Beyond T2 with three-electron density matrices: BCl₂⁻ with B–Cl1 at 2.3 Å, (8e, 7o)

The model geometry is C2v, with these bond lengths in Å: each B–Cl 1.92. Angle: Cl1–B–Cl2 102°. From there B–Cl1 is set to 2.3 Å, the pieces moving rigidly. H is the Coulomb Hamiltonian of 8 electrons in the 7 natural orbitals of a ¹A′ CASSCF/cc-pVDZ solution, with 16 inner orbitals (13 a′, 3 a″) kept full. This finite model is defined by its integrals in double precision, and its lower bounds say nothing about the continuum.

Orbitals (Cs labels; main atomic weights):
1 (a″): Cl2 3pπ
2 (a′): σ(B–Cl1); Cl1 3p 69%, B 2p 15%
3 (a′): σ(B–Cl2); Cl2 3p 75%, B 2p 16%
4 (a′): on B; B 2s 72%, B 2p 24%
5 (a″): B 2pπ
6 (a′): σ*(B–Cl1); B 2p 78%, Cl1 3p 11%
7 (a′): σ*(B–Cl2); B 2p 51%, Cl2 3p 18%, non-valence 12%

The determinant Φ with occupations |2222000⟩ lies at −943.7088 hartree. E is H's lowest singlet eigenvalue, in millihartree (mEh) from there, and −E will be called the correlation energy. How much of the gap that the two-electron conditions leave do the four three-electron conditions close, and which of them matter?

Energy bounds are rounded outwards (lower ones down, upper ones up). The gaps and percentages that follow come from the printed numbers.

⟨H⟩ is linear in the one- and two-electron density matrices (the moments), so its minimum under conditions that every state obeys is a lower bound, here certified in interval arithmetic. The minimizing moments are called the optimum. With annihilators a, occupations n = a†a and their total N, ⟨B†B⟩ ≥ 0 for any linear combination B of monomials aa (D), a†a† (Q) or a†a (G). For aaa (T1) or a†aa (T2), the three-electron terms cancel in ⟨B†B + BB†⟩ ≥ 0. The moments are spin-invariant, and obey the sum rules ⟨X(N − 8)⟩ = ⟨XS_z⟩ = 0 for X = 1 or a†a.

Full CI (260 ¹A′ functions) gives a state Ψ with the leading weights |2222000⟩ 0.926, |2220200⟩ 0.041, |2220020⟩ 0.015, |2202002⟩ 0.0052, |1212101⟩ 0.0025, |2022020⟩ 0.0015. Ψ proves E ≤ −52.7163 and is numerically exact, so a lower bound's gap to that is its own slack. With two-electron moments alone:
conditions | E ≥ | gap | gap over −E | seconds
DQG | −57.08 | 4.3637 | 8.3% | 0.2
DQG+T1 | −54.453 | 1.7367 | 3.3% | 0.4
DQG+T1+T2 | −52.8062 | 0.0899 | 0.17% | 2.2

T1 and T2 each ask only that a sum of two squares be positive. With three-electron moments as further unknowns, each square can be held positive alone: ⟨B†B⟩ ≥ 0 for B of type aaa (D3) and a†a†a† (Q3), which add up to T1, and a†aa (E3) and a†a†a (F3), which add up to T2. The sum rules, now also with X = a†a†aa, tie the 56 electron triples to the 28 pairs. The unknowns grow from 365 to 3,903, and the new conditions are matrices of these sizes, by spatial symmetry.
operators | a′ | a″
D3, Q3, spin 1/2 | 60 | 52
D3, Q3, spin 3/2 | 15 | 20
E3, F3, spin 1/2 | 185 | 158
E3, F3, spin 3/2 | 75 | 72

Each line below adds some of them to DQG+T1+T2. An eigenvalue is the least value of a condition's mean square over B with coefficients of norm 1, and the last column has those below −10⁻⁵ of the conditions left out, at the optimum found. That optimum is uncertified. Its three-electron moments do not enter ⟨H⟩ and need not be unique, so one violated inequality can sometimes be mended at no cost, even where the whole condition cannot.
added | E ≥ | gap over −E | share of the DQG+T1+T2 gap closed | seconds | eigenvalues
D3 and Q3 | −52.8044 | 0.17% | 2.0% | 54 | E3 −0.00089, F3 −0.0011
E3 | −52.7581 | 0.079% | 54% | 56 | Q3 −0.00030, F3 −0.00048
F3 | −52.7351 | 0.036% | 79% | 53 | D3 −0.00008, E3 −0.00021
E3 and F3 | −52.7204 | 0.0078% | 95% | 63 | –
all four | −52.7201 | 0.0072% | 96% | 65 | –

With D3 and Q3, the optimum violates F3, for example on orbitals 4 [on B], 6 [σ*(B–Cl1)] and 7 [σ*(B–Cl2)]. Take B₁ = a†₄↑a†₆↑a₆↓ and B₂ = a†₄↑a†₇↑a₇↓.
rounded mean of | Ψ | optimum
B₁†B₁ = (1−n₄↑)(1−n₆↑)n₆↓ = n₆↓ − n₄↑n₆↓ − n₆↑n₆↓ + n₄↑n₆↑n₆↓ | 0.00049 | 0.00053
B₂†B₂ = (1−n₄↑)(1−n₇↑)n₇↓ | 0.00028 | 0.00016
B₁†B₂ = (1−n₄↑)a†₆↓a†₇↑a₇↓a₆↑ | −0.00030 | −0.00034
In the last column the cross term's size exceeds the Cauchy–Schwarz limit √(0.00053×0.00016) = 0.00029. For B = B₁ + 2B₂, ⟨B†B⟩ = 0.00053 + 4×0.00016 − 4×0.00034 = −0.00019, against 0.00041 in Ψ. T2 lets this pass, because the optimum's ⟨BB†⟩ is about 0.0093, which makes up for it. Imposing this 2×2 block alone gains next to nothing.

With E3, the optimum violates F3, for example on orbitals 1 [Cl2 3pπ], 2 [σ(B–Cl1)], 3 [σ(B–Cl2)], 4 [on B], 5 [B 2pπ] and 6 [σ*(B–Cl1)]. Take B₁ = a†₅↑a†₆↑a₃↓, B₂ = a†₃↑a†₄↑a₁↓ and B₃ = a†₁↑a†₂↑a₃↓.
rounded mean of | Ψ | optimum
B₁†B₁ = n₃↓(1−n₅↑)(1−n₆↑) = n₃↓ − n₃↓n₅↑ − n₃↓n₆↑ + n₃↓n₅↑n₆↑ | 0.929561 | 0.929374
B₂†B₂ = n₁↓(1−n₃↑)(1−n₄↑) | 0.000525 | 0.000523
B₃†B₃ = (1−n₁↑)(1−n₂↑)n₃↓ | 0.000134 | 0.000113
B₁†B₂ = a†₃↓a₆↑a₅↑a†₃↑a†₄↑a₁↓ = −a†₃↑a†₃↓a†₄↑a₆↑a₅↑a₁↓ | −0.000087 | −0.000077
B₁†B₃ = n₃↓a†₁↑a†₂↑a₆↑a₅↑ | 0.009811 | 0.009867
B₂†B₃ = a†₁↓a₄↑a₃↑a†₁↑a†₂↑a₃↓ = a†₁↑a†₁↓a†₂↑a₄↑a₃↓a₃↑ | −0.000002 | −0.000152
For B = B₁ − 19B₂ − 70B₃, the last column gives ⟨B†B⟩ = 0.929374 + 361×0.000523 + 4900×0.000113 + 38×0.000077 − 140×0.009867 − 2660×0.000152 = −0.110897, against 0.400132 in Ψ. T2 lets this pass, because the optimum's ⟨BB†⟩ is about 41, which makes up for it. Imposing this 3×3 block alone gains next to nothing.

The optima can be compared with Ψ. In this selection, n with no arrow counts both spins.
rounded mean of | Ψ | all four | DQG+T1+T2 | DQG
n₁ | 1.994 | 1.994 | 1.994 | 1.993
n₂ | 1.992 | 1.992 | 1.992 | 1.989
n₃ | 1.981 | 1.981 | 1.981 | 1.977
n₄ | 1.883 | 1.883 | 1.882 | 1.869
n₅ | 0.089 | 0.089 | 0.089 | 0.102
n₆ | 0.039 | 0.039 | 0.039 | 0.045
n₇ | 0.022 | 0.022 | 0.022 | 0.025
a†₅↑a†₅↓a₄↓a₄↑ | −0.197 | −0.197 | −0.198 | −0.211
a†₆↑a†₆↓a₄↓a₄↑ | −0.118 | −0.118 | −0.118 | −0.130
a†₇↑a†₇↓a₃↓a₃↑ | −0.074 | −0.074 | −0.074 | −0.083

So −52.7201 ≤ E ≤ −52.7163. The three-electron conditions divide the gap by about 0.0899/0.0038 = 24, for 30 times the run time.